Is NCO⁻ linear or bent?

Let ρ be the departure of the N–C–O angle of NCO⁻ from 180°, in radians, and model the bend as motion in a whole plane with radius ρ. In cm⁻¹,

H = −5.35∇² + V, V = 18160ρ² + 1230ρ⁴.

V was fitted to CCSD(T)/def2-TZVPPD energies along a relaxed scan to ρ = 0.8 (rms error 0.6 cm⁻¹), and K = 5.35 comes from the mass-weighted length of that path's inner part; the rounded numbers define H. Its levels E(n, ℓ) have n radial nodes and angular momentum ℓ. Bound γ = 1 − 4[E(0,1) − E(0,0)]/[E(1,0) − E(0,0)], which is −1 for a harmonic linear molecule and +1 for a rigidly bent one. All claims are about this model, not about experiment.

Bounds, including derived ones, are rounded outwards (lower ones down, upper ones up). Slacks come from the printed numbers.

V is lowest at 180°, with harmonic quantum 2√(5.35·18160) = 623.4. Put t = ρ². The uncertainty relation in sector ℓ is ⟨−∇²⟩⟨t⟩ ≥ (ℓ + 1)², so a line under V(t) gives a bound. V exceeds its tangent at t = b by 1230(t − b)². For ℓ = 0, b = 0.02 gives −0.492 + 2√(5.35·18209.2), so E(0,0) ≥ 623.74. For ℓ = 1, b = 0.03 gives −1.107 + 4√(5.35·18233.8), so E(0,1) ≥ 1248.21. For ℓ = 2, b = 0.05 gives −3.08 + 6√(5.35·18283), so E(0,2) ≥ 1873.4.

From above, the radial function ρ^p exp(−kt) has ⟨tʲ⟩ = (p + 1)…(p + j)/(2k)ʲ and kinetic energy 2Kk(1 + ℓ²/p), or 2Kk at ℓ = 0. For ℓ = 0, p = 0 and k = 29.2 give kinetic energy 312.44000 and ⟨V⟩ = 310.95890 + 0.72129, so E(0,0) ≤ 624.1202. For ℓ = 1, p = 1 and k = 29.2 give kinetic energy 624.88000 and ⟨V⟩ = 621.91781 + 2.16387, so E(0,1) ≤ 1248.9617. For ℓ = 2, p = 2 and k = 29.3 give kinetic energy 940.53000 and ⟨V⟩ = 929.69283 + 4.29824, so E(0,2) ≤ 1874.5211.

Barta's bound, the least local energy Hψ/ψ of a nodeless radial function, can follow the shape of V. The function exp(−36.8444t)(1 + 0.128t)^60 has local energy

(624.118 + 159.817t + 5.09196t² + 136.447t³ + 20.1523t⁴)/(1 + 0.128t)²,

which dips to 624.11816 at t = 0 and 624.11805 at t = 0.02. The table gives its minimum, checked by Sturm's theorem, and each bound's slack, which is its distance to the opposite bound in the last row of the final table, relative to the zero-point energy 624.1.

ℓ | Barta's function | bound | slack | slack of the tangent | slack from above
0 | exp(−36.8444t)(1 + 0.128t)^60 | 624.1180 | 0.00032% | 0.061% | 3.5×10⁻⁵%
1 | ρ exp(−30.78066t)(1 + 0.64t)^2.5 | 1248.931 | 0.0047% | 0.12% | 0.00022%
2 | ρ² exp(−31.3504t)(1 + 0.468t)^4.6 | 1874.485 | 0.0054% | 0.18% | 0.00042%

E(1,0) has a node, so Barta's bound does not reach it. Write V = −6.73548 + 18342.04ρ² + 1230(ρ² − 0.074)², and replace the square of R = ρ² − 0.074 by RPR ≤ R², where P projects on N states of the oscillator in front, as Bazley and Fox do. That lowers every level and leaves a finite matrix. With Ritz values from above, in N + 1 states:

N | E(0,0) | E(0,1) | E(0,2) | E(1,0) | γ | time
1 | [623.76, 624.13] | [1248.24, 1248.97] | [1873.4, 1874.6] | [1873.1, 1875.3] | [−1.0024, −0.9946] | 10 ms
2 | [624.11998, 624.11999] | [1248.9603, 1248.9604] | [1874.5185, 1874.5186] | [1873.8, 1875.3] | [−1.0001, −0.9976] | 10 ms
3 | [624.11998, 624.11999] | [1248.9603, 1248.9604] | [1874.5185, 1874.5186] | [1875.2376, 1875.2377] | [−0.997704, −0.997702] | 10 ms

So in this model NCO⁻ is close to the linear limit. E(1,0) − E(0,2), which is zero for an oscillator, lies in [0.71900, 0.71920]; first order in 1230ρ⁴ gives 2·1230·5.35/18160 = 0.725.

Gaps and ratios use the printed bounds unless stated. Intermediate decimals and uncertified values are each rounded from full precision. The verdict uses the row N = 3.